# Turning a rounded numerical certificate into a proof: one N–F σ bond and one lone pair of difluoramine with the three bonds at N each 8° out of plane

Difluoramine (F₂HN, SMILES FNF, with its heavy atoms numbered from the left), with the three bonds at N each 8° out of plane. Bond lengths in Å: N–F3 1.38. We keep 4 electrons in 3 atom-centred combinations of RHF/cc-pVDZ orbitals, and freeze the other 22. They are 1 = sp(N→F3), 2 = sp(F3→N), 3 = sp(N).

H = Σ h_pq E_pq + ½ Σ (pq|rs) (E_pq E_rs − δ_qr E_ps), where E_pq = a†_p↑ a_q↑ + a†_p↓ a_q↓. It is defined by these rounded integrals, in units of 5 millihartree, with h_pq = h_qp and (pq|rs) = (qp|rs) = (rs|pq). Any others are zero.
h11 = −497, h22 = −475, h33 = −452, h12 = −93, h13 = −22, h23 = −9
(11|11) = 176, (11|22) = 107, (11|33) = 135, (22|22) = 216, (22|33) = 79, (33|33) = 150
(12|12) = 3, (13|13) = 12
(11|12) = 5, (11|13) = 4, (22|12) = 1, (22|13) = 5, (22|23) = −3, (33|13) = 5, (33|23) = 2
(12|13) = 1

Proved bounds are rounded outwards, and the gaps between them come from the printed numbers. Means, estimates and other approximate numbers below are rounded one at a time, so a list of them can miss its exact total in the last digit, and one that shows as zero may just be small.

Let E be the lowest energy of 4 electrons with total spin 0. A numerical solver can find a sum of squares that nearly equals H − L, but its output is inexact, so it proves nothing as it stands. The aim is to repair it while giving up as little of L as possible. We keep very few digits here, so that the cost of each step shows.

## A trial state

H is small enough to diagonalize numerically, so we use the ground state and its energy to choose a short trial state, allowing up to nine configurations and 30 determinants in all. For an upper bound, mix these configurations, where |↑↓2⟩ means a†_1↑ a†_2↓ a†_3↑ a†_3↓ acting on the vacuum, and so on:
φ1 = |↑↓2⟩ − |↓↑2⟩
φ2 = |022⟩
φ3 = |202⟩
φ4 = |220⟩
φ5 = |↑2↓⟩ − |↓2↑⟩
The determinant |↑↓2⟩ has the energy −497 − 475 − 2·452 + 150 + 107 + 2·135 + 2·79 − 12 = −1203. By the Slater–Condon rules, the lower triangle of ⟨φi|H + 1203|φj⟩ is
φ1: 6
φ2: −184, 31
φ3: −176, 3, 147
φ4: 0, 12, 0, 73
φ5: 24, −14, 0, −16, 72
Take ψ = 96 φ1 + 100 φ2 + 57 φ3 − 6 φ4 − 3 φ5. Then ⟨ψ|H + 1203|ψ⟩ = −4598969 and ⟨ψ|ψ⟩ = 31735, so E ≤ −1203 − 4598969/31735 ≤ −1347.91.

## The solver's answer

Let e_pqrs = E_pq E_rs − δ_qr E_ps, n_p = E_pp and T_pq = E_pq + E_qp, with numbers in place of subscripts, as in e1123, let N count the electrons, and let S² be the square of their total spin. P_pp = a_p↓ a_p↑ and P_pq = a_q↓ a_p↑ + a_p↓ a_q↑ remove singlet pairs. R_pq = (√2 a_q↑ a_p↑, a_q↓ a_p↑ + a_q↑ a_p↓, √2 a_q↓ a_p↓) removes a triplet pair. Products of vectors are summed over their components. We give the solver a small penalty, refined over three runs, that favours using fewer operators. Here we let the solver use only the P and R and their adjoints. The solver says that H − L ≈ Σ G_XY X†Y + Z, with L = −1347.93, where
Z = (N − 4)(−79.6 − 6 n1 − 10.7 n2 + 79 n3 + 11.6 T12 − 4.7 T13 − 9.1 T23) + 14 S²
vanishes on the states in question. G should be positive semidefinite, which would make the first part a sum of squares. It has these blocks, shown by their lower triangles.

Block 1:
P11: 80.6
P22: 61.7, 47.2
P33: 4.3, 3.3, 0.2
P12: −55.9, −42.8, −3, 38.7
P13: 0.3, 0.2, 0, −0.2, 0
P23: −2.1, −1.6, −0.1, 1.4, 0, 0.1

Block 2:
P11†: 128.4
P22†: −58.7, 211.1
P33†: 7.7, −3.3, 12.7
P12†: 49.2, 32.1, 3, 35.1
P13†: 8.4, −0.2, 9.7, 5.3, 47.5
P23†: 3.1, 7.7, 11.2, 3.4, −5.8, 15.8

Block 3:
R12†: 56.8
R13†: 4.1, 21.5
R23†: −4.8, −5.8, 1.8

## What is wrong with it

First, the identity isn't exact. To find the error ε = H − L − Z − Σ G X†Y, put everything in normal order, using
P_pr†P_qs = e_pqrs + e_psrq, halved for each P with two equal indices
R_pr†R_qs = e_pqrs − e_psrq
The adjoints of P and R give the same two-electron terms, along with one-electron terms and constants from their commutators. An operator and its adjoint have the same mean in a real state, so we count them together. For example, here are a few coefficients in H, less those in Z and in each block that has them:
e1112: 10 − 23.2 + 111.8 − 98.4 = 0.2
e1122: 107 + 23.7 − 38.7 − 35.1 − 56.8 = 0.1
e1222: 2 − 23.2 + 85.6 − 64.2 = 0.2
e1322: 10 + 9.4 − 2.8 − 6.8 − 9.6 = 0.2
e2222: 108 + 21.2 − 23.6 − 105.55 = 0.05
Altogether,
ε = −0.07 − 0.2 E12 − 0.4 E13 − 0.2 E22 + 0.4 E23 + 0.2 e1112 + 0.1 e1122 − 0.2 e1123 + 0.2 e1222 + 0.2 e1322 + 0.05 e2222 − 0.1 e2332 + 0.05 e3333

Second, an optimal G has eigenvalues at zero, and rounding pushes some of them below it. The blocks' lowest eigenvalues, rounded down and checked exactly, are −0.082, −0.012 and −0.008.

## The crudest repair

The mean of each E is at most 2 in size, and that of each e at most 4. Adding up the sizes of the coefficients gives ε ≥ −0.07 − 2·1.2 − 4·1.1 = −6.87. A block whose lowest eigenvalue is −η is at least −η Σ X†X, and each X†X is at most its largest eigenvalue:
block 1: Σ X†X ≤ 1 + 1 + 1 + 2 + 2 + 2 = 9
block 2: Σ X†X ≤ 1 + 1 + 1 + 2 + 2 + 2 = 9
block 3: Σ X†X ≤ 6 + 6 + 6 = 18
So E ≥ −1347.93 − 6.87 − 9·0.082 − 9·0.012 − 18·0.008 = −1355.79.

## Using the number of pairs

That allows every term of ε to be as bad as the limits of 2 and 4 permit, all at once, although its mean in ψ is only about 0.00. A better way is to treat ε like a Hamiltonian. For a fixed number of particles it is a constant plus a sum over pairs, with its one-particle part shared among each particle's partners. So it is at least that constant, plus the number of singlet pairs times the lowest singlet eigenvalue of that two-particle matrix, and the same for triplets. Here the electrons form 3 singlet and 3 triplet pairs, and the 2 holes 1 and 0. With the eigenvalues rounded down,
by electrons, ε ≥ −0.07 − 3·0.238 − 3·0.048 = −0.928
by holes, ε ≥ 0.33 − 0.568 = −0.238

The same method applies to the sum of the terms −η Σ X†X, whose mean in ψ is about −0.39. By electrons, it is at least −0.252 − 3·0.132 + 3·0.04 = −0.528. By holes, it is at least −0.738 + 0.304 = −0.434. So E ≥ −1347.93 − 0.238 − 0.434 = −1348.602.

## Letting the pair blocks absorb the errors

An error only matters in the directions where G is nearly zero. Elsewhere G can absorb it for nothing. The blocks of P and R are themselves a two-particle matrix for electrons, and those of their adjoints are one for holes. So add ε, and the terms −η Σ X†X of all the other blocks, to one of these before taking its lowest eigenvalues.
With block 1, by electrons, the sum is at least −0.322 − 3·0.135 − 3·0.008 = −0.751.
With blocks 2 and 3, by holes, the sum is at least −0.408 + 0.033 = −0.375.
So E ≥ −1347.93 − 0.375 = −1348.305.
We try the remaining repairs only by holes.

## Raising only the cheap diagonal entries

Adding η to every diagonal entry of a block costs η times the mean of Σ X†X. It may be cheaper to raise only the entries that its negative directions need, and among those to prefer an X†X with a small mean in ψ.
In block 1 the means are about 0.10, 0.32, 1.00, 1.16, 0.79 and 1.21. Adding 0.05 for P11, 0.07 for P22, 0.05 for P33, 0.13 for P12, 0.04 for P13 and 0.01 for P23 makes it positive.
With these in place of the terms in η, the sum by holes is at least −0.2 − 0.13 = −0.33. So E ≥ −1347.93 − 0.33 = −1348.26.

## Writing out the squares instead

Another way to make a block positive is to write it as explicit squares. Complete the square on its largest diagonal entry, round the coefficients, and repeat until only rounding errors are left. Squares are positive however they are rounded, and what is left of the block joins ε.
block 1: 80.6|P11 + 0.77 P22 + 0.05 P33 − 0.69 P12 − 0.03 P23|² + 0.33|P12 + 0.07 P22 − 0.67 P33 − 0.61 P13 − 0.82 P23|²
With no terms in η, the sum by holes is then at least −1.050764 − 0.247 = −1.297764. So E ≥ −1347.93 − 1.297764 = −1349.227764.

## What each repair costs

| repair | loss from L, in millihartree |
| --- | --- |
| adding up the sizes | 39.3 |
| counting pairs | 3.36 |
| absorbing the errors | 1.88 |
| raising only the cheap entries | 1.65 |
| writing out the squares | 6.49 |

## Result

So −1348.26 ≤ E ≤ −1347.91 is proved for this Hamiltonian. The window is 0.35 wide (about 1.7 millihartree). Diagonalizing in floating point gives E ≈ −1347.92, which isn't part of the proof.

# The same method for the π electrons of formyl chloride with the three bonds at C in one plane

Formyl chloride (CHClO, SMILES O=CCl), with the three bonds at C in one plane. Bond lengths in Å: O–C 1.18. We keep 4 electrons in 3 delocalized RHF/cc-pVDZ orbitals, named by their main parts, and freeze the other 28. Filled in the mean field: 1 = p(O) + p(C) + p(Cl), 2 = p(O) − p(Cl). Empty: 3 = p(O) − p(C).

H = Σ h_pq E_pq + ½ Σ (pq|rs) (E_pq E_rs − δ_qr E_ps), where E_pq = a†_p↑ a_q↑ + a†_p↓ a_q↓. It is defined by these rounded integrals, in units of 10 millihartree, with h_pq = h_qp and (pq|rs) = (qp|rs) = (rs|pq). Any others are zero.
h11 = −163, h22 = −147, h33 = −124, h12 = −4, h13 = −1, h23 = −4
(11|11) = 47, (11|22) = 33, (11|33) = 48, (22|22) = 43, (22|33) = 32, (33|33) = 55
(12|12) = 11, (13|13) = 13, (23|23) = 5
(11|12) = 9, (11|13) = 3, (11|23) = 5, (22|12) = −6, (22|13) = 2, (22|23) = −3, (33|12) = 10, (33|13) = −3, (33|23) = 4
(12|13) = 4, (12|23) = 6, (13|23) = 5

Let E be the lowest energy of 4 electrons with total spin 0.

## A trial state

H is small enough to diagonalize numerically, so we use the ground state and its energy to choose a short trial state, allowing up to nine configurations and 30 determinants in all. For an upper bound, mix these configurations, where |↑↓2⟩ means a†_1↑ a†_2↓ a†_3↑ a†_3↓ acting on the vacuum, and so on:
φ1 = |220⟩
φ2 = |022⟩
φ3 = |↑↓2⟩ − |↓↑2⟩
φ4 = |202⟩
φ5 = |↑2↓⟩ − |↓2↑⟩
The determinant |220⟩ has the energy −2·163 − 2·147 + 47 + 43 + 4·33 − 2·11 = −420. By the Slater–Condon rules, the lower triangle of ⟨φi|H + 420|φj⟩ is
φ1: 0
φ2: 13, 94
φ3: −10, 10, 206
φ4: 5, 11, 40, 114
φ5: 0, −12, 12, −12, 114
Take ψ = 100 φ1 − 14 φ2 + 7 φ3 − 6 φ4 − 3 φ5. Then ⟨ψ|H + 420|ψ⟩ = −28168 and ⟨ψ|ψ⟩ = 10348, so E ≤ −420 − 28168/10348 ≤ −422.72.

## The solver's answer

S_pq = ½ a_p† σ a_q, with σ the Pauli matrices, is a spin vector. Here we let the solver use only one-electron operators and the adjoints of the P and R. The solver says that H − L ≈ Σ G_XY X†Y + Z, with L = −422.73, where
Z = (N − 4)(−77.6 + 21.8 n1 + 3.7 n2 + 36.6 n3 + 3.9 T12 − 2.9 T13 + 1.4 T23) + 12.6 S²
vanishes on the states in question. G should be positive semidefinite, which would make the first part a sum of squares. It has these blocks, shown by their lower triangles.

Block 1:
P11†: 20.2
P22†: 14.9, 52.6
P33†: 4.2, 3.1, 1
P12†: 7, −11.8, 2.2, 15.8
P13†: 5.7, 5.1, 1.4, 3.5, 2.2
P23†: 2.3, −3.9, 0.6, 4.4, 0.9, 1.3

Block 2:
n1: 1
E12: 0.8, 0.6
E13: 0.4, 0, 25.8
E21: −2.6, −2, 1.8, 7.2
n2: −1, −0.8, 0.3, 2.7, 1
E23: 0.2, 0.4, 1.5, 1.4, −0.2, 18
E31: 0, 0, 3.7, 0.4, 0.1, 1.4, 0.6
E32: 0, 0, 1.8, 0.2, 0, 1.1, 0.3, 0.2
n3: −0.2, −0.2, −0.1, 0.7, 0.2, 0.6, 0, 0, 0.1

Block 3:
S11: 0
S12: 0, 0
S13: 0.3, 0.4, 11.6
S21: 0, 0, 0.1, 0
S22: 0, 0, −0.5, 0, 0
S23: −0.3, −0.3, −9.4, −0.1, 0.4, 7.6
S31: 0, 0, −0.9, 0, 0, 0.8, 0.1
S32: 0, 0, −0.3, 0, 0, 0.2, 0, 0
S33: 0.1, 0.1, 2.1, 0, −0.1, −1.7, −0.2, 0, 0.4

## What is wrong with it

First, the identity isn't exact. To find the error ε = H − L − Z − Σ G X†Y, put everything in normal order, using
P_pr†P_qs = e_pqrs + e_psrq, halved for each P with two equal indices
E_qp†E_rs = e_pqrs + δ_qr E_ps
S_qp†S_rs = ¾ δ_qr E_ps − ¼ e_pqrs − ½ e_psrq
For example, here are a few coefficients in H, less those in Z and in each block that has them:
e1113: 6 + 5.8 − 11.4 − 0.8 + 0.45 = 0.05
e1232: 12 − 10.2 − 1.2 − 0.45 = 0.15
e1322: 4 + 5.8 − 8.8 − 0.8 − 0.35 = −0.15
e1333: −6 + 5.8 − 2.8 + 0.2 + 2.85 = 0.05
e2233: 32 − 34 − 1.3 − 0.4 + 3.75 = 0.05
Altogether,
ε = −0.07 − 0.125 E11 + 0.15 E22 − 0.15 E33 + 0.05 e1111 − 0.2 e1112 + 0.05 e1113 + 0.05 e1123 + 0.1 e1212 − 0.05 e1213 − 0.15 e1223 + 0.1 e1231 + 0.15 e1232 + 0.05 e1233 + 0.05 e1313 − 0.15 e1322 − 0.05 e1323 + 0.025 e1331 + 0.05 e1333 − 0.05 e2222 + 0.05 e2233 − 0.1 e2332 + 0.25 e2333 + 0.05 e3333

Second, an optimal G has eigenvalues at zero, and rounding pushes some of them below it. The blocks' lowest eigenvalues, rounded down and checked exactly, are −0.011, −0.102 and −0.118.

## The crudest repair

Adding up the sizes of the coefficients gives ε ≥ −0.07 − 2·0.425 − 4·1.775 = −8.02. A block whose lowest eigenvalue is −η is at least −η Σ X†X, and each X†X is at most its largest eigenvalue:
block 1: Σ X†X ≤ 1 + 1 + 1 + 2 + 2 + 2 = 9
block 2: Σ X†X ≤ 4 + 2 + 2 + 2 + 4 + 2 + 2 + 2 + 4 = 24
block 3: Σ X†X ≤ 0.75 + 1.5 + 1.5 + 1.5 + 0.75 + 1.5 + 1.5 + 1.5 + 0.75 = 11.25
So E ≥ −422.73 − 8.02 − 9·0.011 − 24·0.102 − 11.25·0.118 = −434.6245.

## Using the number of pairs

That allows every term of ε to be as bad as the limits of 2 and 4 permit, all at once, although its mean in ψ is only about −0.02. A better way is to treat ε like a Hamiltonian. Here the electrons form 3 singlet and 3 triplet pairs, and the 2 holes 1 and 0. With the eigenvalues rounded down,
by electrons, ε ≥ −0.07 − 3·0.299 − 3·0.124 = −1.339
by holes, ε ≥ 0.13 − 0.738 = −0.608

The same method applies to the sum of the terms −η Σ X†X, whose mean in ψ is about −1.59. By electrons, it is at least −0.099 − 3·0.408 − 3·0.096 = −1.611. By holes, it is at least −1.224 − 0.376 = −1.6. So E ≥ −422.73 − 0.608 − 1.6 = −424.938.

## Letting the pair blocks absorb the errors

The blocks of P and R are themselves a two-particle matrix for electrons, and those of their adjoints are one for holes. So add ε, and the terms −η Σ X†X of all the other blocks, to one of these before taking its lowest eigenvalues.
With block 1, by holes, the sum is at least −1.094 − 0.772 = −1.866.
So E ≥ −422.73 − 1.866 = −424.596.

## Raising only the cheap diagonal entries

In block 2 the means are about 3.89, 0.06, 0.05, 0.03, 3.96, 0.02, 1.94, 1.93 and 0.13. Adding 0.03 for n1, 0.19 for E12, 0.58 for E21, 0.03 for n2, 0.08 for E31, 0.07 for E32 and 0.11 for n3 makes it positive.
In block 3 the means are about 0.01, 0.03, 0.04, 0.01, 0.01, 0.01, 1.45, 1.45 and 0.00. Adding 0.2 for S11, 0.15 for S12, 0.05 for S21, 0.21 for S22, 0.26 for S23, 0.04 for S31, 0.04 for S32 and 0.17 for S33 makes it positive.
With these in place of the terms in η, the sum by holes is at least −0.55 − 1.152 = −1.702. So E ≥ −422.73 − 1.702 = −424.432.

## Writing out the squares instead

block 2: 25.8|E13 + 0.02 n1 + 0.07 E21 + 0.01 n2 + 0.06 E23 + 0.14 E31 + 0.07 E32|² + 17.9|E23 + 0.01 n1 + 0.02 E12 + 0.07 E21 − 0.01 n2 + 0.07 E31 + 0.06 E32 + 0.03 n3|² + 6.99|E21 − 0.38 n1 − 0.29 E12 + 0.39 n2 + 0.01 E31 + 0.09 n3|²
block 3: 11.6|S13 + 0.03 S11 + 0.03 S12 + 0.01 S21 − 0.04 S22 − 0.81 S23 − 0.08 S31 − 0.03 S32 + 0.18 S33|²
With no terms in η, the sum by holes is then at least 0.09308 − 0.734 = −0.64092. So E ≥ −422.73 − 0.64092 = −423.37092.

## What each repair costs

| repair | loss from L, in millihartree |
| --- | --- |
| adding up the sizes | 119 |
| counting pairs | 22.1 |
| absorbing the errors | 18.7 |
| raising only the cheap entries | 17.0 |
| writing out the squares | 6.41 |

## Result

So, rounding outwards, −423.38 ≤ E ≤ −422.72 is proved for this Hamiltonian. The window is 0.66 wide (about 6.6 millihartree). Diagonalizing in floating point gives E ≈ −422.73, which isn't part of the proof.